An entropy bound for a polygonal well

(a) A particle in the plane has H = −∇² + N² (ħ²/2m = 1), where N = max[−3x − 3y, 3x − 3y, 2x + y, x + 2y, −2x]. Enclose its lowest energy E₀.
(b) As in (a), with N = max[−3x − 3y, 3x − 3y, 3x + y, x + 2y, −2x].
(c) As in (a), with N = max[6x + y, x + 2y, −2x, −3x − 3y, 3x − 3y].

Bounds are rounded outwards (lower ones down, upper ones up). Percentage gaps come from the rounded numbers as printed.

(a) Cut the polygon N ≤ 1 into triangles from the origin. The polygon's sides are
  −3x − 3y = 1 from (−1/2, 1/6) to (0, −1/3): area 1/12, |∇N|² = 18
  3x − 3y = 1 from (0, −1/3) to (4/9, 1/9): area 2/27, |∇N|² = 18
  2x + y = 1 from (4/9, 1/9) to (1/3, 1/3): area 1/18, |∇N|² = 5
  x + 2y = 1 from (1/3, 1/3) to (−1/2, 3/4): area 5/24, |∇N|² = 5
  −2x = 1 from (−1/2, 3/4) to (−1/2, 1/6): area 7/48, |∇N|² = 4
So its area is A = 1/12 + 2/27 + 1/18 + 5/24 + 7/48 = 245/432, and |∇N|² has the mean μ = (3/2 + 4/3 + 5/18 + 25/24 + 7/12)/(245/432) = 2046/245.

The logarithmic Sobolev inequality and Gibbs's principle give βE₀ ≥ 2 + ln(πβ/Z) for every β > 0, where Z = ∫exp(−βN²) = A/β. The best β makes the right side 2. The logarithmic Sobolev bound is E₀ ≥ 2√(π/A) = 2√(432π/245) = 24√15·√π/35 > 4.70.

The state exp(−aN²/2) has the energy μa + 1/a. The best width of the trial state gives E₀ ≤ 2√μ = 2√(2046/245) = 2√10230/35 < 5.78.

So 4.70 ≤ E₀ ≤ 5.78, a gap of 19% of the upper bound. A grid gives about 4.98 (uncertified).

(b) The polygon's sides are
  −3x − 3y = 1 from (−1/2, 1/6) to (0, −1/3): area 1/12, |∇N|² = 18
  3x − 3y = 1 from (0, −1/3) to (1/3, 0): area 1/18, |∇N|² = 18
  3x + y = 1 from (1/3, 0) to (1/5, 2/5): area 1/15, |∇N|² = 10
  x + 2y = 1 from (1/5, 2/5) to (−1/2, 3/4): area 7/40, |∇N|² = 5
  −2x = 1 from (−1/2, 3/4) to (−1/2, 1/6): area 7/48, |∇N|² = 4
So its area is A = 1/12 + 1/18 + 1/15 + 7/40 + 7/48 = 379/720, and |∇N|² has the mean μ = (3/2 + 1 + 2/3 + 7/8 + 7/12)/(379/720) = 3330/379.

The logarithmic Sobolev bound is E₀ ≥ 2√(π/A) = 2√(720π/379) = 24√1895·√π/379 > 4.88.

The best width of the trial state gives E₀ ≤ 2√μ = 2√(3330/379) = 6√140230/379 < 5.93.

So 4.88 ≤ E₀ ≤ 5.93, a gap of 18% of the upper bound. A grid gives about 5.17 (uncertified).

(c) The polygon's sides are
  6x + y = 1 from (4/21, −1/7) to (1/11, 5/11): area 23/462, |∇N|² = 37
  x + 2y = 1 from (1/11, 5/11) to (−1/2, 3/4): area 13/88, |∇N|² = 5
  −2x = 1 from (−1/2, 3/4) to (−1/2, 1/6): area 7/48, |∇N|² = 4
  −3x − 3y = 1 from (−1/2, 1/6) to (0, −1/3): area 1/12, |∇N|² = 18
  3x − 3y = 1 from (0, −1/3) to (4/21, −1/7): area 2/63, |∇N|² = 18
So its area is A = 23/462 + 13/88 + 7/48 + 1/12 + 2/63 = 5083/11088, and |∇N|² has the mean μ = (851/462 + 65/88 + 7/12 + 3/2 + 4/7)/(5083/11088) = 58050/5083.

The logarithmic Sobolev bound is E₀ ≥ 2√(π/A) = 2√(11088π/5083) > 5.23.

The best width of the trial state gives E₀ ≤ 2√μ = 2√(58050/5083) = 30√1311414/5083 < 6.76.

So 5.23 ≤ E₀ ≤ 6.76, a gap of 23% of the upper bound. A grid gives about 5.71 (uncertified).